Rabi model with a Stark term: fourth level of a sector

A doublet (σz = ±1, σ₊ = σ₋† = |↑⟩⟨↓|) couples to an untruncated oscillator a. In units of a's quantum,
H = a†a + 2.5σz + 0.5σz a†a + 0.8(a + a†)(σ₊ + σ₋).
Enclose the fourth-lowest eigenvalue E among the states that H connects to |0,↓⟩ (no quanta).

Bounds are rounded outwards (lower ones down, upper ones up). Gaps and percentage errors come from the printed numbers.

aσ₊ annihilates |0,↓⟩, and a†σ₊ and a†σ₋ alternately generate |0,↓⟩, |1,↑⟩, |2,↓⟩, |3,↑⟩, |4,↓⟩, …. In this chain d(n) = ⟨n|H|n⟩ and β(n) = ⟨n−1|H|n⟩², counting sites from 0.
|2j,↓⟩: d(2j) = 2j − 2.5 − 0.5(2j) = j − 2.5, β(2j) = 0.64(2j).
|2j+1,↑⟩: d(2j+1) = (2j+1) + 2.5 + 0.5(2j+1) = 3j + 4, β(2j+1) = 0.64(2j+1).
Thus d = −2.5, 4, −1.5, 7, −0.5, 10, 0.5, 13, … and β = 0, 0.64, 1.28, 1.92, 2.56, 3.2, 3.84, 4.48, ….

For any weight q > 0, a link can lower the energy by at most qψ(n)² + (β/q)ψ(n−1)², by a completed square. So H ≥ diag R, with R(n) = d(n) − q(n) − β(n+1)/q(n+1) and q(0) = 0. For the tail, q(2j) = 0.125(2j) and q(2j+1) = 2j+1 give
R(2j) = j − 2.5 − 0.125(2j) − 0.64 = 0.75j − 3.14,
R(2j+1) = 3j + 4 − (2j+1) − 5.12 = j − 2.12.
Beyond site 12, R(n) ≥ R(14) = 2.11 ≥ x = −0.227, so there the pivots of H − x, eliminated inwards by p(n) = d(n) − x − β(n+1)/p(n+1), are at least q(n). From q(13) = 13, rounding down:
p(12): 3.727 − 8.32/13 → 3.087
p(11): 19.227 − 7.68/3.087 → 16.739
p(10): 2.727 − 7.04/16.739 → 2.306
p(9): 16.227 − 6.4/2.306 → 13.451
p(8): 1.727 − 5.76/13.451 → 1.298
p(7): 13.227 − 5.12/1.298 → 9.282
p(6): 0.727 − 4.48/9.282 → 0.244
p(5): 10.227 − 3.84/0.244 → −5.511
p(4): −0.273 + 3.2/5.511 → 0.307
p(3): 7.227 − 2.56/0.307 → −1.112
p(2): −1.273 + 1.92/1.112 → 0.453
p(1): 4.227 − 1.28/0.453 → 1.401
p(0): −2.273 − 0.64/1.401 → −2.73
With three negative pivots, Sylvester's law of inertia allows at most three levels below x, so E ≥ −0.227.

Cutting the chain after site 12 can only raise each level (Ritz). At x = −0.225, rounding up:
p(12): 3.725 → 3.725
p(11): 19.225 − 7.68/3.725 → 17.164
p(10): 2.725 − 7.04/17.164 → 2.315
p(9): 16.225 − 6.4/2.315 → 13.461
p(8): 1.725 − 5.76/13.461 → 1.298
p(7): 13.225 − 5.12/1.298 → 9.281
p(6): 0.725 − 4.48/9.281 → 0.243
p(5): 10.225 − 3.84/0.243 → −5.577
p(4): −0.275 + 3.2/5.577 → 0.299
p(3): 7.225 − 2.56/0.299 → −1.336
p(2): −1.275 + 1.92/1.336 → 0.163
p(1): 4.225 − 1.28/0.163 → −3.627
p(0): −2.275 + 0.64/3.627 → −2.098
Four are negative, so E < −0.225.

Likewise, with more digits and enough sites to converge, for levels 1 to 5:
level | uncoupled | lower | upper
1 | −2.5 | −2.6235 | −2.6234
2 | −1.5 | −1.9639 | −1.9638
3 | −0.5 | −1.1245 | −1.1244
4 | 0.5 | −0.2261 | −0.2260
5 | 1.5 | 0.7019 | 0.7020
Levels 1 and 2 stay at least 0.659 apart.

Levels 3 to 5 have the mean spacing D ≈ 0.913. Each row is a separate certificate, whose pivots keep more digits than the worked ones.
last site kept | lower (pivots) | upper (chain cut there) | gap/D | time
3 | −1.64 (tail) | 7.24 | 9.7 | 3 ms
5 | −0.89 (tail) | 4.30 | 5.7 | 4 ms
7 | −0.29 | −0.10 | 0.21 | 4 ms
9 | −0.238 | −0.218 | 0.022 | 4 ms
12 | −0.226103 | −0.226056 | 5.1e-5 | 4 ms
15 | −0.226083868 | −0.226083795 | 8.0e-8 | 4 ms
(tail): set by the least R further out.

The uncertified eigenvector's largest weights are 72% on |6,↓⟩, 11% on |8,↓⟩ and 11% on |4,↓⟩, with ⟨a†a⟩ ≈ 6.04 and ⟨σz⟩ ≈ −0.888. Second-order perturbation theory about site 6 gives 0.5 − 3.84/9.5 − 4.48/12.5 ≈ −0.263, which is too low by 4.0% of D.